Relaxation rate of a facilitated spin chain

In equilibrium the sites of an infinite chain independently hold 0 or 1, with probabilities 1/3 and 2/3. Site i is redrawn at rate 1 if at least one of the sets {i − 1} and {i + 2, i + 3} holds only 1's, and is frozen otherwise. Bound the generator's gap Δ.

All bounds are rounded outwards (lower ones down, upper ones up). The percentage width comes from the printed bounds.

Minus the generator is H = Σhᵢ, where hᵢ = g(1 − average over site i), and the rate g depends on the context, which is written with a dot for that site. A site with 111 on its right is always mobile, so that string can spread to free any site, and only constants are invariant.

On 2 free sites (in parentheses) between fixed ones, the nonzero blocks of H are
0(00,01)011 (and 6 more with this spectrum): [[2,−2], [−1,1]]/3, eigenvalues 0, 1
0(00,01,10,11)110 (and 6 more with this spectrum): [[2,0,−2,0], [0,2,0,−2], [−1,0,3,−2], [0,−1,−1,2]]/3, characteristic polynomial x(x − 1)(3x² − 6x + 2), eigenvalues 0, (3 − √3)/3, 1, (3 + √3)/3
0(00,01,10,11)111 (and 2 more with this spectrum): [[4,−2,−2,0], [−1,3,0,−2], [−1,0,3,−2], [0,−1,−1,2]]/3, eigenvalues 0, 1 (×2), 2

On 3 free sites, the slowest blocks of H are
0(000,001,010,011,100,101,110,111)110 (and 5 more with this spectrum): [[2,0,−2,0,0,0,0,0], [0,4,0,−2,0,−2,0,0], [−1,0,3,−2,0,0,0,0], [0,−1,−1,4,0,0,0,−2], [0,0,0,0,2,0,−2,0], [0,−1,0,0,0,3,0,−2], [0,0,0,0,−1,0,3,−2], [0,0,0,−1,0,−1,−1,3]]/3, characteristic polynomial x(x − 1)²(3x² − 6x + 2)(9x³ − 36x² + 39x − 8), eigenvalues 0, 0.266, (3 − √3)/3, 1 (×2), 1.48, …
0(001,010,011,100,101,110,111)100 (and 1 more with this spectrum): [[2,0,0,0,−2,0,0], [0,2,−2,0,0,0,0], [0,−1,3,0,0,0,−2], [0,0,0,2,0,−2,0], [−1,0,0,0,3,0,−2], [0,0,0,−1,0,3,−2], [0,0,−1,0,−1,−1,3]]/3, characteristic polynomial x(3x − 1)²(3x − 4)²(9x² − 24x + 13), eigenvalues 0, 1/3 (×2), (4 − √3)/3, 4/3 (×2), (4 + √3)/3

Upper bounds. A test function Σₓe^(ikx)uₓ gives Δ ≤ f/S, its Dirichlet form over its variance, per site. Below, [w] is 1 where the string w occurs and 0 elsewhere. For u = [000000] at k = 0, f sums probability × rate × |change|² over one direction of each move that contributes: 00000(1→0)011 8/19683 × 1/3 × 4; 00000(1→0)111 16/19683 × 1/3 × 1; 10000(1→0)011 16/19683 × 1/3 × 1; 1(1→0)00000 4/2187 × 1/3 × 1. S is the Fourier sum of the covariances at all distances, and both come from unrounded values. The best few distinct bounds from each length of string, with k the best multiple of π/2 or π/3 for each u:
u | mean | covariance at distance 0, 1, … | k | S | f | Δ ≤
[0] | 1/3 | 2/9 | 0 | 2/9 | 44/243 | 22/27
[00] | 1/9 | 8/81, 2/81 | 0 | 4/27 | 28/243 | 7/9
[01] | 2/9 | 14/81, −4/81 | π | 22/81 | 16/81 | 8/11
[000] | 1/27 | 26/729, 8/729, 2/729 | 0 | 46/729 | 100/2187 | 50/69
[101] | 4/27 | 92/729, −16/729, 8/729 | π | 140/729 | 392/2187 | 14/15
[0000] | 1/81 | 80/6561, 26/6561, 8/6561, 2/6561 | 0 | 152/6561 | 100/6561 | 25/38
[00000] | 1/243 | 242/59049, 80/59049, 26/59049, 8/59049, … | 0 | 158/19683 | 100/19683 | 50/79
[000000] | 1/729 | 0.00137, 0.000455, 80/531441, 26/531441, … | 0 | 1444/531441 | 100/59049 | 225/361
Optimizing u on 2, 3, 7, 9 sites (2, 4, 64, 256 parameters, 0.4 s) gives Δ ≤ 0.721, 0.6571, 0.352, 0.315 at k = 0.

Lower bounds. Let εₘ be the least nonzero level of m consecutive terms with the worst fixed boundary. Terms more than 3 apart commute, so their products are ≥ 0, and ‖h‖ ≤ 1. Squaring the block and adding its translates, as Knabe did, then gives Δ ≥ (mεₘ − 3²)/(m − 3), which no length below makes positive. More flexibly, a semidefinite program makes Σᵢⱼhᵢhⱼ/(m − |i − j|) − γΣhᵢ/m + Y⊗1 − 1⊗Y ≥ 0 on the block, where Y acts on the excited states of m − 1 terms, within each class of strings that they connect. Over all translates Y cancels and only distant products are missing, so H² ≥ γH and Δ ≥ γ.
m | largest matrix | εₘ ≥ | that boundary | unknowns in Y | γ | seconds
4 | 16 | 0.1999 | 0…000 | 351 | 0.00844 | 0.2
5 | 32 | 0.1771 | 1…000 | 1775 | 0.107 | 2
6 | 64 | 0.1593 | 1…000 | 7631 | 0.107 | 77
7 | 128 | 0.1479 | 1…000 | – | not run | 0.1
8 | 256 | 0.1400 | 1…000 | – | not run | 0.6

What mattered at m = 5. Each version of that inequality is limited by a worst block state (uncertified), whose products at distance 0, 1, … add up to about the best γ, in units of its energy. With Y = 0 it has 42, 8, 14, 33, 3% of its energy on successive terms (averaged over degenerate states), whereas Y forces equal shares.
version | % of its energy in the leading contexts | products by distance | γ
Y = 0 | 0·111: 37, 1·100: 17, 0·011: 12, 1·000: 10, the rest: 24 | 1.000, −0.081, −0.370, −1.193, 0.003 | none
no products beyond distance 3 | 1·000: 47, 0·011: 25, 0·111: 8, 1·111: 7, the rest: 13 | 1.0000, −0.4444, −0.1120, −0.3679 | 0.0756
full | 1·000: 92, 1·100: 4, 0·011: 1, 0·111: 1, the rest: 2 | 1.000, −0.922, 0.036, −0.010, 0.003 | 0.107

So 0.107 ≤ Δ ≤ 0.315, a width of 66% of the upper bound.